Ground-state bootstrap of a tetrahedron of quartic oscillators

On the whole of ℝ⁴, with ħ = 1, H = ½(p_x² + p_y² + p_z² + p_w²) + V and
  V = 0.1(x⁴ + y⁴ + z⁴ + w⁴) + 0.5(x²w² + x²y² + x²z² + y²w² + y²z² + z²w²).
Bound the ground energy E₀ on both sides.

Bounds, including derived ones, are rounded outwards (lower ones down, upper ones up). Widths and growth factors come from the printed numbers, and keep two significant digits.

Expanded, V = 0.1x⁴ + 0.5x²y² + 0.5x²z² + 0.5x²w² + 0.1y⁴ + 0.5y²z² + 0.5y²w² + 0.1z⁴ + 0.5z²w² + 0.1w⁴. The ground state is invariant under w → −w, z → −z, y → −y, x → −x, (z, w) → (w, z), (y, z) → (z, y) and (x, y) → (y, x). The partial derivatives of V are
  V_x = 0.4x³ + xy² + xz² + xw²
  V_y = x²y + 0.4y³ + yz² + yw²
  V_z = x²z + y²z + 0.4z³ + zw²
  V_w = x²w + y²w + z²w + 0.4w³
Stationarity, ⟨[H, O]⟩ = 0, gives
  O = xp_x: ⟨p_x²⟩ = 0.4⟨x⁴⟩ + ⟨x²y²⟩ + ⟨x²z²⟩ + ⟨x²w²⟩
So E₀ = ⟨ε⟩, with ε = 0.3x⁴ + 1.5x²y² + 1.5x²z² + 1.5x²w² + 0.3y⁴ + 1.5y²z² + 1.5y²w² + 0.3z⁴ + 1.5z²w² + 0.3w⁴.

Every state has ⟨O†O⟩ ≥ 0, and the ground state also has ⟨O†[H, O]⟩ ≥ 0, as O cannot lower its energy. For O = ∂_x + W, with a polynomial W, these are ⟨P⟩ ≥ 0 and ⟨N⟩ ≥ 0, where
  P = xV_x + W² − W_x, N = ½V_xx − 2WV_x + 0.5|∇W|², and likewise in the other variables.

From below:
  O = ∂_x + 0.9x: P₁ = 0.4x⁴ + x²y² + x²z² + x²w² + 0.81x² − 0.9
  O = ∂_y + 0.9y: P₂ = x²y² + 0.4y⁴ + y²z² + y²w² + 0.81y² − 0.9
  O = ∂_z + 0.9z: P₃ = x²z² + y²z² + 0.4z⁴ + z²w² + 0.81z² − 0.9
  O = ∂_w + 0.9w: P₄ = x²w² + y²w² + z²w² + 0.4w⁴ + 0.81w² − 0.9
  ε − 0.5P₁ − 0.5P₂ − 0.5P₃ − 0.5P₄ = 0.1x⁴ + 0.5x²y² + 0.5x²z² + 0.5x²w² + 0.1y⁴ + 0.5y²z² + 0.5y²w² + 0.1z⁴ + 0.5z²w² + 0.1w⁴ − 0.405x² − 0.405y² − 0.405z² − 0.405w² + 1.8
This equals 1.37 + 0.303x²y² + 0.303x²z² + 0.303y²z² + 0.303x²w² + 0.303y²w² + 0.303z²w² + vᵀGv, where the positive pivots of G's Gaussian elimination show that it is a sum of squares:
  v = (w², z², y², x², 1), G = [0.1, 0.0985, 0.0985, 0.0985, −0.2025; 0.0985, 0.1, 0.0985, 0.0985, −0.2025; 0.0985, 0.0985, 0.1, 0.0985, −0.2025; 0.0985, 0.0985, 0.0985, 0.1, −0.2025; −0.2025, −0.2025, −0.2025, −0.2025, 0.43], pivots ≈ 0.10, 0.0030, 0.0022, 0.0020, 0.015
Hence E₀ ≥ 1.37.

From above:
  O = ∂_x + 1.8x: N₅ = −1.44x⁴ − 3.6x²y² − 3.6x²z² − 3.6x²w² + 0.6x² + 0.5y² + 0.5z² + 0.5w² + 1.62
  O = ∂_y + 1.8y: N₆ = −3.6x²y² − 1.44y⁴ − 3.6y²z² − 3.6y²w² + 0.5x² + 0.6y² + 0.5z² + 0.5w² + 1.62
  O = ∂_z + 1.8z: N₇ = −3.6x²z² − 3.6y²z² − 1.44z⁴ − 3.6z²w² + 0.5x² + 0.5y² + 0.6z² + 0.5w² + 1.62
  O = ∂_w + 1.8w: N₈ = −3.6x²w² − 3.6y²w² − 3.6z²w² − 1.44w⁴ + 0.5x² + 0.5y² + 0.5z² + 0.6w² + 1.62
  −ε − 0.3N₅ − 0.3N₆ − 0.3N₇ − 0.3N₈ = 0.132x⁴ + 0.66x²y² + 0.66x²z² + 0.66x²w² + 0.132y⁴ + 0.66y²z² + 0.66y²w² + 0.132z⁴ + 0.66z²w² + 0.132w⁴ − 0.63x² − 0.63y² − 0.63z² − 0.63w² − 1.944
This equals −2.73 + 0.4x²y² + 0.4x²z² + 0.4y²z² + 0.4x²w² + 0.4y²w² + 0.4z²w² + vᵀGv:
  v = (w², z², y², x², 1), G = [0.132, 0.13, 0.13, 0.13, −0.315; 0.13, 0.132, 0.13, 0.13, −0.315; 0.13, 0.13, 0.132, 0.13, −0.315; 0.13, 0.13, 0.13, 0.132, −0.315; −0.315, −0.315, −0.315, −0.315, 0.786], pivots ≈ 0.13, 0.0040, 0.0030, 0.0027, 0.026
Hence E₀ ≤ 2.73.

Give weight 1 to x, y, z and w and weight 2 to each momentum. Both conditions, for all O up to a total weight, and stationarity, for products of two such O, form a semidefinite program in the moments. Its least and greatest ⟨H⟩ bound E₀, and its duals are checked exactly. The width between the bounds is relative to the zero-point energy, E₀ − min V ≈ 1.90.

constraints | free moments | lower | upper | width | seconds
⟨V⟩ with position moments only | 3 | 0 | none | — | 0.04
weight 2, without ⟨O†[H, O]⟩ ≥ 0 | 3 | 1.39 | none | — | 0.2
weight 2 (19 operators) | 3 | 1.39 | 2.65 | 0.66 | 0.1
weight 3 (55 operators) | 7 | 1.8936 | 1.938 | 0.023 | 0.6
weight 4 (140 operators) | 14 | 1.896916 | 1.89745 | 2.8×10⁻⁴ | 2
weight 5 (316 operators) | 25 | 1.89694062 | 1.89694159 | 5.1×10⁻⁷ | 5
weight 6 (660 operators) | 44 | 1.89694075 | 1.89694077 | 1.1×10⁻⁸ | 14

Trial states give E₀ ≤ 1.918 (Hartree product) and E₀ ≤ 1.89694076 (15 oscillator states a variable). The bootstrap's upper bound passes the first at weight 4.

With constraints left out at weight 4, each bound's distance from the opposite end of the best interval, [1.89694075, 1.89694076], grows by the factor in brackets:

restriction | lower | upper
momenta appear in no product | 1.8880 (×360) | 2.45 (×1100)
no product of two momenta | 1.89673 (×8.5) | 1.89749 (×1.1)
no O above weight 2 mixes variables | 1.56 (×14000) | 2.44 (×1100)
no O above weight 2 mixes three variables | 1.896905 (×1.4) | 1.8991 (×4.2)
⟨O†O⟩ only without momenta | 1.53 (×15000) | 1.988 (×180)

The same constraints bound other means. The further columns are uncertified.

mean of | certified at weight 4 | a loose optimum at weight 2, without ⟨O†[H, O]⟩ ≥ 0 | Hartree product state
x² | [0.40094, 0.40150] | 0.5386 | 0.39
x²y² | [0.14790, 0.14822] | 0 within 10⁻⁴ | 0.15
x⁴ | [0.4695, 0.4717] | 1.160 | 0.44
p_x² | [0.63230, 0.63249] | 0.46 | 0.64

The loose optimum has ⟨x⁴⟩/⟨x²⟩² = 4.00, while the true ratio is in [2.912, 2.935]. O = x − 0.02x³ − 0.05xy² − 0.05xz² − 0.05xw² has zero mean, ⟨O[H, O]⟩ ≤ 0.4231 and ⟨O²⟩ ≥ 0.3409, so E₁ − E₀ ≤ 1.242 (diagonalization gives 1.238). The variance of x is at least 0.4, so the dipole sum rule makes its polarizability at least 4 × 0.4² ≥ 0.640.